Classical Heisenberg spins on the checkerboard lattice, with J₁, J₂, J₂′, J₃ and J₅′

The infinite checkerboard lattice consists of the integer points (x, y) with x + y odd, with metric R² = x² + y². Only symmetries that also keep the grid of points with x and y both even count. Each site has a classical unit vector S in three dimensions, and H = Σ J Sᵢ·Sⱼ, counting each pair once, with couplings labelled by symmetry class.

class | R² | example | pairs per site
1 | 2 | (1,0) to (0,1) | 2
2 | 4 | (−1,0) to (1,0) | 1
2′ | 4 | (0,1) to (2,1) | 1
3 | 8 | (−1,0) to (1,2) | 2
5′ | 16 | (0,1) to (4,1) | 1

Bound the ground-state energy per site, E₀, for (J₁, J₂, J₂′, J₃, J₅′) = (6, 1, 5, 5, −4), (20, −5, −6, 1, 2), (5, 3, 2, 1, 1) and (−10, 2, 2, 2, 1).

Upper bounds given as decimals are rounded up. Gaps come from the printed bounds.

The Luttinger–Tisza method relaxes |S| = 1 on every site to ⟨|S|²⟩ = 1 on average. The energy is then a quadratic form in Fourier modes, so E₀ ≥ min λ(k), where λ is the lowest eigenvalue of Λ = ½ Σ J e^(ik·r), summed over the separations r from one sublattice to another. Here k·r = ux + vy, and the sublattices are those of (0,1) and (1,0). The nonzero upper entries are
Λ₁₁ = J₂ cos 2v + J₂′ cos 2u + 2J₃ cos 2u cos 2v + J₅′ cos 4u
Λ₁₂ = 2J₁ cos u cos v
Λ₂₂ = J₂ cos 2u + J₂′ cos 2v + 2J₃ cos 2u cos 2v + J₅′ cos 4v

Symmetric points of the zone, with some exact eigenvalues, are:
k₁ = (0°, 0°): J₂ + J₂′ + 2J₃ + J₅′ − 2J₁, 2J₁ + J₂ + J₂′ + 2J₃ + J₅′
k₂ = (90°, 0°): J₂ − J₂′ − 2J₃ + J₅′, J₂′ + J₅′ − J₂ − 2J₃
k₃ = (90°, 90°): 2J₃ + J₅′ − J₂ − J₂′ (×2)

For (6, 1, 5, 5, −4), in terms of each class's mean C = ⟨Sᵢ·Sⱼ⟩, the energy per site is E = 12C₁ + C₂ + 5C₂′ + 10C₃ − 4C₅′ ≥ −32. A squared sum of the spins a, b, c, … of a cluster is never negative, and averaging it over the cluster's symmetry images constrains these means. Brackets give the classes of its pairs.
On the right triangle a (0,−1), b (−2,1), c (2,1) [ab, ac in class 3; bc in 5′], ⟨|2a + b + c|²⟩ = 6 + 8C₃ + 2C₅′, so L₁ = 3 + 4C₃ + C₅′ ≥ 0.
On the right triangle a (−1,0), b (1,0), c (1,2) [ab in 2; bc in 2′; ac in 3], ⟨|a + b + 2c|²⟩ = 6 + 2C₂ + 4C₂′ + 4C₃, so L₂ = 3 + C₂ + 2C₂′ + 2C₃ ≥ 0.
On a (0,−1), b (1,0), c (−2,1), d (2,1), e (1,2) [ab, bd, de in 1; be in 2′; ac, ad in 3; ae, bc, ce in a further class 4, with R² = 10; cd in 5′], ⟨|2a + b − c + 3d + e|²⟩ = 16 + 16C₁ + 2C₂′ + 8C₃ − 6C₅′, so L₃ = 8 + 8C₁ + C₂′ + 4C₃ − 3C₅′ ≥ 0. So E + 18 = (1/2)L₁ + L₂ + (3/2)L₃ + (3/2)(1 + C₂′) ≥ 0.
In floating point, λ = 0, −18, 0 at the symmetric points. The least found is −18, at k₂.
Coplanar spins at azimuth k·r + φ on the site at r (one φ for each sublattice), with k = (98.3°, 0°), φ = (0°, 0°), all at polar angle 90° (as whenever none is given), have C = (−0.144356, 0.020839, 0.020839, −0.958323, 0.918382) and E ≤ −14.8639. Collinear spins with periods (4,0), (0,4), pointing along [0,1,0] at (1,0), (0,1), (3,0), (0,3); [0,−1,0] at (2,1), (1,2), (3,2), (2,3), have C = (0, 1, −1, −1, 1) and E = −18. So E₀ = −18. Relative to the size of the upper bound, the gaps were 78% (bonds) and 0 (squares). The lower bound used only ⟨|S|²⟩ = 1, so it holds for every mode. The uniform mode has eigenvalue 24, so at magnetization M, E ≥ −18 + 42M², and a field h ≥ 84, which adds −hM, saturates the spins.

For (20, −5, −6, 1, 2), E = 40C₁ − 5C₂ − 6C₂′ + 2C₃ + 2C₅′ ≥ −55.
On the sites of L₁, ⟨|2a − b − c|²⟩ = 6 − 8C₃ + 2C₅′, so L₄ = 3 − 4C₃ + C₅′ ≥ 0.
On (0,−1), (1,0), (2,1) [ab, bc in 1; ac in 3], ⟨|a + 2b + c|²⟩ = 6 + 8C₁ + 2C₃, so L₅ = 3 + 4C₁ + C₃ ≥ 0. So E + 47 = 2L₄ + 10L₅ + 5(1 − C₂) + 6(1 − C₂′) ≥ 0.
Here λ = −47, −1, 15 at the symmetric points. The least found is −47, at k₁.
Collinear spins with k = (0°, 0°), φ = (0°, 180°) have C = (−1, 1, 1, 1, 1) and E = −47. So E₀ = −47. The gaps were 17% (bonds) and 0 (squares).

For (5, 3, 2, 1, 1), E = 10C₁ + 3C₂ + 2C₂′ + 2C₃ + C₅′ ≥ −18.
On the square a (0,−1), b (−1,0), c (1,0), d (0,1) [ab, ac, bd, cd in 1; ad, bc in 2], ⟨|a + b + c + d|²⟩ = 4 + 8C₁ + 4C₂, so L₆ = 1 + 2C₁ + C₂ ≥ 0.
On the centred square a (0,−1), b (2,−1), c (1,0), d (0,1), e (2,1) [ac, bc, cd, ce in 1; ad, be in 2; ab, de in 2′; ae, bd in 3], ⟨|a + b + 2c + d + e|²⟩ = 8 + 16C₁ + 4C₂ + 4C₂′ + 4C₃, so L₇ = 2 + 4C₁ + C₂ + C₂′ + C₃ ≥ 0. So E + 6 = L₆ + 2L₇ + (1 + C₅′) ≥ 0.
Here λ = −2, −2, −2 at the symmetric points. The least found is −6, at k = (45°, 45°).
Coplanar spins with k = (45°, 45°), φ = (0°, 180°) have C = (−1/2, 0, 0, 0, −1) and E = −6. So E₀ = −6. The gaps were 200% (bonds) and 0 (squares).

For (−10, 2, 2, 2, 1), E = −20C₁ + 2C₂ + 2C₂′ + 4C₃ + C₅′ ≥ −29.
On the square a (1,0), b (0,1), c (2,1), d (1,2) [ab, ac, bd, cd in 1; ad, bc in 2′], ⟨|a − b − c + d|²⟩ = 4 − 8C₁ + 4C₂′, so L₈ = 1 − 2C₁ + C₂′ ≥ 0.
On the sites of L₇, L₉ = ⟨|a + b − 3c + d + e|²⟩ = 13 − 24C₁ + 4C₂ + 4C₂′ + 4C₃ ≥ 0.
On a (0,−1), b (−1,0), c (1,0), d (−2,1), e (2,1) [ab, ac, bd, ce in 1; bc in 2; ad, ae in 3; be, cd in 4; de in 5′], ⟨|a − b − c + d + e|²⟩ = 5 − 8C₁ + 2C₂ + 4C₃ + 2C₅′ − 4C₄ ≥ 0. On the centred square a (1,−2), b (−1,0), c (1,0), d (3,0), e (1,2) [bc, cd in 2; ac, ce in 2′; ab, ad, be, de in 3; bd in a further class 5, with R² = 16; ae in 5′], ⟨|2a + b − 3c + d + 2e|²⟩ = 19 − 12C₂ − 24C₂′ + 16C₃ + 8C₅′ + 2C₅ ≥ 0. On a (0,−1), b (2,−1), c (−1,0), d (3,0), e (0,1), f (2,1) [ac, bd, ce, df in 1; ae, bf in 2; ab, ef in 2′; af, be in 3; ad, bc, cf, de in 4; cd in 5], ⟨|b + c + f − a − d − e|²⟩ = 6 − 8C₁ + 4C₂ − 4C₂′ − 4C₃ + 8C₄ − 2C₅, so 3 − 4C₁ + 2C₂ − 2C₂′ − 2C₃ + 4C₄ − C₅ ≥ 0. Adding these three with weights 2, 1 and 2 cancels C₄ and C₅ and leaves L₁₀ = 35 − 24C₁ − 4C₂ − 28C₂′ + 20C₃ + 12C₅′ ≥ 0. So E + 25/2 = 2L₈ + (7/12)L₉ + (1/12)L₁₀ ≥ 0.
Here λ = −11, −3, 1 at the symmetric points. The least found is −25/2, at k = (30°, 30°).
Coplanar spins with k = (30°, 30°), φ = (0°, 0°) have C = (3/4, 1/2, 1/2, 1/4, −1/2) and E = −25/2. So E₀ = −25/2. The gaps were 132% (bonds) and 0 (squares).